Local-energy lower bounds in the ¹S sector of a bulk trion X⁻ with masses 1 : 1 : 3

Particles 1 and 2 are electrons of mass 1, and 3 is a hole of mass 3. They move in a continuous medium with parabolic bands and 1/r potentials. With ħ = e²/ε = 1,
H = p₁²/2 + p₂²/2 + p₃²/6 − 1/r₁ − 1/r₂ + 1/r₁₂,
where r₁ and r₂ are measured from particle 3 and p₃ = −p₁ − p₂.
The ¹S sector has L = 0, even parity and symmetry in the positions of 1 and 2. Its continuum starts at E∞ = −0.375, the 1s energy of the exciton (1, 3), whose reduced mass is 0.75. Bound the bottom E₁ of its spectrum from below without knowing any higher level, with gaps relative to |E∞|.

Bounds and the final range are rounded outwards (lower ends down, upper ends up). Gaps come from the printed numbers.

Barta's inequality. Take φ = exp(−S), which needn't be normalizable. Writing ψ = φf gives ⟨H⟩ = ∫ |φ|² Σᵢ|∇ᵢf|²/(2mᵢ) + ⟨Hφ/φ⟩, so E₁ is at least the infimum of the local energy Hφ/φ = V + Σᵢ(ΔᵢS − |∇ᵢS|²)/(2mᵢ). The poles of the potential V cancel if S's slope in each distance is exactly that pair's reduced mass times its attraction, here 0.75 × 1 and −0.5 × 1. That gives S₀ = 0.75r₁ + 0.75r₂ − 0.5r₁₂ and, with θᵢ the angle at particle i,
Hφ/φ = −1 + 0.375 cos θ₁ + 0.375 cos θ₂ − 0.1875 cos θ₃.
This is least on a straight line, since a stationary triangle would need all three cosines' coefficients to share a strict sign. With particle 1, 2 or 3 in the middle it is −1.1875, −1.1875 or −0.0625, so E₁ ≥ −1.1875. Dropping the repulsion and p₃² gives −1, which is better. From above, 154 Hylleraas terms give E₁ ≤ −0.39214.

Cubic corrections. Take S = S₀ + P/(ℓ² + r₁² + r₂²) with ℓ = 4, where the cubic P leaves those slopes unchanged wherever two particles meet. Hφ/φ is concave in P, so the best P solves a convex problem. Its terms were dropped one at a time, always the one least missed on a sample of triangles. The table admits them in the reverse order, and gives the best bound so far:
term added | E₁ ≥ | gap/|E∞|
r₁₂² | −1.1875 | 2.1
(r₁ + r₂)(r₁r₂ − r₁₂²) | −0.893 | 1.3
(r₁³ + r₂³) | −0.737 | 0.92
r₁₂³ | −0.716 | 0.86
[r₁r₂(r₁ + r₂ − r₁₂) + r₁₂(r₁² + r₂²)/2] | −0.63 | 0.63
(r₁² + r₂²) | −0.595 | 0.54
With all the terms, ℓ = 0.9 gives −0.695, ℓ = 2 gives −0.634 and ℓ = 10 gives −0.731.

Certificates. Clearing denominators turns Hφ/φ − E into a polynomial of degree 11, and its Bernstein coefficients are checked to be nonnegative on boxes of size and shape that cover all triangles, however large. With P's coefficients rounded, which can cost a little,
P = 1.3r₁₂² − 0.26(r₁ + r₂)(r₁r₂ − r₁₂²) proves E₁ ≥ −0.897;
P = 1.6r₁₂² − 0.32(r₁³ + r₂³) − 0.11(r₁ + r₂)(r₁r₂ − r₁₂²) proves E₁ ≥ −0.744;
P = 0.92(r₁² + r₂²) + 1.2r₁₂² − 0.63(r₁³ + r₂³) − 0.32r₁₂³ − 0.51(r₁ + r₂)(r₁r₂ − r₁₂²) + 0.55[r₁r₂(r₁ + r₂ − r₁₂) + r₁₂(r₁² + r₂²)/2] proves E₁ ≥ −0.597. On a few triangles, the local energy of S₀ compares as follows with that for the last P, whose three parts use the unrounded slopes:
r₁, r₂, r₁₂ | Hφ/φ for S₀ | S's three slopes | V | terms linear in S | quadratic term | Hφ/φ
1, 2, 1 | −1.19 | 0.753, 0.608, −0.273 | −0.50 | 0.89 | −0.89 | −0.50
1, 2, 2 | −0.63 | 0.771, 0.651, −0.150 | −1.00 | 1.25 | −0.63 | −0.38
1, 2, 3 | −0.06 | 0.831, 0.727, −0.118 | −1.17 | 1.48 | −0.44 | −0.13
1, 5, 6 | −0.06 | 0.841, 0.286, −9.52e-4 | −1.03 | 1.16 | −0.44 | −0.31
2, 3, 4 | −0.37 | 0.700, 0.507, 0.0143 | −0.58 | 0.51 | −0.48 | −0.55
3, 4, 5 | −0.48 | 0.575, 0.366, 0.0848 | −0.3833 | 0.2277 | −0.3713 | −0.5269

What holds the cubic bound down at ℓ = 4. The dual optimum (uncertified) is a distribution over the triangles where Hφ/φ is least, here with r₁ ≤ r₂. Each row merges nearby triangles and shows the heaviest:
weight | r₁, r₂, r₁₂
52% | 2.98, 2.98, 5.06
19% | 1.13, 1.13, ≈ 0 (flat)
12% | infinitely large, as ≈ 0 : 1.00 : 1.00 (flat)
9% | infinitely large, as 1.00 : 1.00 : ≈ 0 (flat)
8% | ≈ 0, 2.61, 2.61 (flat)
< 1% | all others

Higher degrees. Take S = S₀ + P/(ℓ² + r₁² + r₂²)ⁿ, with P of degree 2n + 1 and ℓ from a coarse scan:
n | coefficients | ℓ | E₁ ≥ | gap/|E∞| | seconds
1 | 6 | 4 | −0.595 | 0.54 | 0.3
2 | 23 | 4 | −0.4288 | 0.098 | 1
3 | 55 | 3 | −0.40031 | 0.022 | 7
4 | 106 | 3 | −0.39389 | 0.0047 | 30
So −0.39389 ≤ E₁ ≤ −0.39214. The binding energy lies between 0.01714 and 0.01889.